Lowest level of an undecomino with free, repulsive and attractive walls

· · A B C D
· E F G · ·
H I J K · ·

In the union of these 11 unit squares, a particle has the energy ∫|∇ψ|² + ∮αψ², so that ∂ψ/∂n + αψ = 0 on the boundary. Here α = −1 along the top of ABCD; α = 0.5 along the top of E and the left of A; and α = 0 (free, or Neumann) on every other wall. Bound the lowest eigenvalue λ, in the continuum, and decide its sign. How does λ respond to a change of one wall?

Bounds are rounded outwards (lower ones down, upper ones up). Gaps come from the printed numbers.

A constant ψ gives λ ≤ (0.5×2 − 1×4)/11 = −3/11. Along a straight run of squares, the energy per unit probability is at least the lowest level of an interval with the same length and end coefficients.

direction | runs | length | α at the ends | level ≥
along x | ABCD | 4 | 0, 0.5 | 0.0724
along x | EFG | 3 | 0, 0 | 0
along x | HIJK | 4 | 0, 0 | 0
along y | AFJ, BGK | 3 | −1, 0 | −1.0097
along y | C, D | 1 | −1, 0 | −1.4393
along y | EI | 2 | 0, 0.5 | 0.1850
along y | H | 1 | 0, 0 | 0

No square's two runs are cheaper than C's, so slicing gives λ ≥ −1.3669.

From above, try a piecewise bilinear ψ with these corner values:

 ·  ·  5  8 12 16 18
 ·  0  1  3  5  9 10
 0  0  1  1  1  ·  ·
 0  0  0  1  1  ·  ·

Summed over A to K, ∫|∇ψ|² = (160 + 274 + 390 + 352 + 6 + 16 + 64 + 0 + 4 + 4 + 0)/6 = 635/3 and ∫ψ² = (730 + 1900 + 4164 + 6496 + 12 + 88 + 256 + 0 + 4 + 22 + 36)/36 = 3427/9. The integral of ψ² is 631 where α = −1 and 32/3 where α = 0.5. So λ ≤ −162/149 ≤ −1.087.

Hersch's method gives each shared edge its own number p, and adds p∫ψ² over that edge to the energy on one side and −p∫ψ² on the other, which changes nothing in total. Each square then separates into intervals with these Robin coefficients at their ends (α at walls), and λ is at least the lowest square's level. The table gives each interval's two coefficients and its ground state, with rounded constants and coordinates measured within the square, and adds up the exact levels, each rounded down.

square | x ends: ground state | y ends: ground state | level ≥
A | (0.5, −0.52): cosh(0.531x + 1.8) | (1.15, −1): sinh(0.977y + 1.3) | −0.2819 − 0.9551 = −1.2370
B | (0.52, −0.55): cosh(0.565x + 1.6) | (1.27, −1): sinh(0.960y + 0.99) | −0.3192 − 0.9218 = −1.2410
C | (0.55, −0.21): cos(0.449x − 0.89) | (0, −1): cosh(1.20y) | 0.2013 − 1.4393 = −1.2380
D | (0.21, 0): cos(0.443(1−x)) | (0, −1): cosh(1.20y) | 0.1960 − 1.4393 = −1.2433
E | (0, −1.41): cosh(1.54x) | (0.8, 0.5): cos(1.08y − 0.64) | −2.3857 + 1.1557 = −1.2300
F | (1.41, −0.5): sin(0.396x + 0.27) | (0.9, −1.15): cosh(1.18y + 1.0) | 0.1569 − 1.3915 = −1.2346
G | (0.5, 0): cos(0.653(1−x)) | (1.06, −1.27): cosh(1.29y + 1.2) | 0.4267 − 1.6614 = −1.2347
H | (0, −0.89): cosh(1.11x) | (0, 0): 1 | −1.2275
I | (0.89, −0.57): sinh(0.412x + 0.50) | (0, −0.8): cosh(1.03y) | −0.1695 − 1.0659 = −1.2354
J | (0.57, −0.36): sin(0.0670x + 0.12) | (0, −0.9): cosh(1.12y) | 0.0044 − 1.2461 = −1.2417
K | (0.36, 0): cos(0.566(1−x)) | (0, −1.06): cosh(1.25y) | 0.3206 − 1.5618 = −1.2412

Hence λ ≥ −1.2433, set by D. Subdividing tightens this. Each row below uses the optimal p on its grid for the lower bound, and Rayleigh–Ritz with piecewise biquadratic functions for the upper one. The best trial state's kinetic energy is 0.774. Graded parts grow as 1:3:5:… from both ends.

parts per side | numbers p | functions | lower | upper | gap/kinetic energy | time
1 | 13 | 63 | −1.2408 | −1.2299 | 1.4% | 9 ms
2 equal | 70 | 213 | −1.2368 | −1.2323 | 0.58% | 20 ms
4 graded | 316 | 777 | −1.2344 | −1.2331 | 0.17% | 40 ms
8 graded | 1336 | 2961 | −1.23357 | −1.23325 | 0.041% | 0.1 s
16 graded | 5488 | 11553 | −1.233355 | −1.233272 | 0.011% | 0.8 s

The attraction pulls λ below zero, which the constant trial state is the first to prove.

With a single wall changed, the same two methods give these enclosures of λ, for seven of the ten walls.

wall | α | lower | upper
top of ABCD | −1 → 0 | 0.06253 | 0.06256
left of A | 0.5 → 0 | −1.254 | −1.253
top of E | 0.5 → 0 | −1.235 | −1.233
top of H | 0 → ∞ | −1.234 | −1.233
bottom of CD | 0 → ∞ | −0.4883 | −0.4792
left of E | 0 → ∞ | −1.233 | −1.232
right of D | 0 → ∞ | −0.8040 | −0.8038